Four spin-½ fermions in a harmonic trap with a barrier, in one dimension

Four spin-½ fermions (ħ = m = 1) move in the continuum on the whole line, in the potential v(x) = 0.5x² + exp(−x²/0.25). They have the softened dipolar repulsion w(r) = 2/(r² + 0.5625)^(3/2). E is the lowest singlet, and E′ the lowest triplet.

Bounds, including those on orbital energies and Onsager's cost, are rounded outwards (lower ones down, upper ones up). Gaps come from the printed numbers.

Cutting the line at ±6 with Neumann conditions can only lower E, and v ≥ 18.000 outside. With one, two, three or four particles out there, their repulsion dropped and the rest bounded as below, the energy is at least 6.206 + 18.000 = 24.206, 2.825 + 2 × 18.000 = 38.825, 0.900 + 3 × 18.000 = 54.900 or 4 × 18.000 = 72.000. So a lower bound for |x| < 6 holds on the whole line, up to 24.206.

Inside the cuts, orbitals 1 to 6 have energies of at least 0.900, 1.582, 2.680, 3.586, 4.612, 5.579. Dropping w gives E ≥ 2 × 0.900 + 2 × 1.582 = 4.964.

Onsager: w is positive definite, so the four particles with countercharges 0.6, 0.8, 0.8 and 0.6 at −1.75, −0.75, 0.75 and 1.75 have energy ≥ 0, self-terms included. In place of their repulsion, v gains 0.6w(|x + 1.75|) + 0.8w(|x + 0.75|) + 0.8w(|x − 0.75|) + 0.6w(|x − 1.75|), at a cost of ½(4 + 0.6² + 0.8² + 0.8² + 0.6²)w(0) + 0.96w(1) + 0.64w(1.5) + 0.96w(2.5) + 0.36w(3.5) ≤ 15.601. The new levels inside the cuts give E ≥ 2 × 4.809 + 2 × 5.216 − 15.601 = 4.449, worse than dropping w.

A preliminary trial state gives E ≤ 10.61. Bazley's inequality w ≥ P[P(w + c)⁻¹P]⁻¹P − c holds for any projection P and shift c > 0. If P keeps the orbital products with energy under the cutoff 10.61 + 6c, all others stay at or above 10.61, and a finite matrix gives the bound. Projected singly, the pairs in the orbitals (1,1,2,2), even or odd under exchange, would trade means for harmonic means:
pair | number | ⟨w⟩ | 1/⟨1/(w + 0.05)⟩ − 0.05
(1,1) even | 1 | 1.916 | 0.649
(1,2) odd | 3 | 1.435 − 0.911 ≈ 0.524 | 0.231
(1,2) even | 1 | 1.435 + 0.911 ≈ 2.346 | 1.007
(2,2) even | 1 | 1.529 | 0.276
First order is about 4.964 + 1.916 + 3 × 0.524 + 2.346 + 1.529 ≈ 12.327. The cutoff 10.91 keeps 35 singlets and gives 10.056. The best trial state's main configurations in the first eight orbitals have these uncertified weights.
orbitals | energy | in that matrix's lowest state | in the best trial state
(1,1,2,2) | 2 × 0.900 + 2 × 1.582 = 4.964 | 0.5418 | 0.4577
(1,1,2,4) | 2 × 0.900 + 1.582 + 3.586 = 6.968 | 0.2005 | 0.2116
(1,2,2,3) | 0.900 + 2 × 1.582 + 2.680 = 6.744 | 0.1367 | 0.1234
(1,1,3,3) | 2 × 0.900 + 2 × 2.680 = 7.160 | 0.0278 | 0.0412
(1,2,2,5) | 0.900 + 2 × 1.582 + 4.612 = 8.676 | 0.0247 | 0.0284
(1,1,2,6) | 2 × 0.900 + 1.582 + 5.579 = 8.961 | 0.0139 | 0.0236
(1,2,3,4) | 0.900 + 1.582 + 2.680 + 3.586 = 8.748 | 0.0127 | 0.0168
all others | – | 0.0419 | 0.0973

Rayleigh–Ritz with walls at ±6 gives upper bounds, and gaps are relative to w's effect, 5.59.
c | cutoff | Neumann states | lower | upper | gap | time
0.05 | 10.91 | 35 | 10.05 | 10.69 | 11% | 90 ms
0.5 | 13.61 | 89 | 10.41 | 10.61 | 3.6% | 0.16 s
1 | 16.61 | 216 | 10.506 | 10.563 | 1.0% | 0.35 s
2 | 22.61 | 824 | 10.5408 | 10.5493 | 0.15% | 1.4 s
At the fixed cutoff 16.61, c = 0.05 gives 10.427, c = 0.5 gives 10.487, c = 1 gives 10.506 and c = 1.1 gives only the omitted states' 16.61 − 6 × 1.1 = 10.01. Altogether 10.5408 ≤ E ≤ 10.5493.

The same method encloses the other states.
state | bound without w (inside the cuts) | main orbitals and weight | lower | upper | minus E
lowest triplet | 6.062 | (1,1,2,3), 52% | 10.870 | 10.883 | [0.3207, 0.3422]
lowest quintet | 8.748 | (1,2,3,4), 80% | 11.6812 | 11.6875 | [1.1319, 1.1467]
The ratio of the quintet's excitation energy to the triplet's lies in [3.30, 3.58].

Other repulsions give:
w | E | E′ − E
0.2/(r² + 0.5625)^(3/2) | [5.6810, 5.6830] | [0.9941, 0.9979]
0.5/(r² + 0.5625)^(3/2) | [6.6789, 6.6853] | [0.8464, 0.8598]
1/(r² + 0.5625)^(3/2) | [8.163, 8.177] | [0.620, 0.658]
3/(r² + 0.5625)^(3/2) | [12.2565, 12.2648] | [0.1312, 0.1845]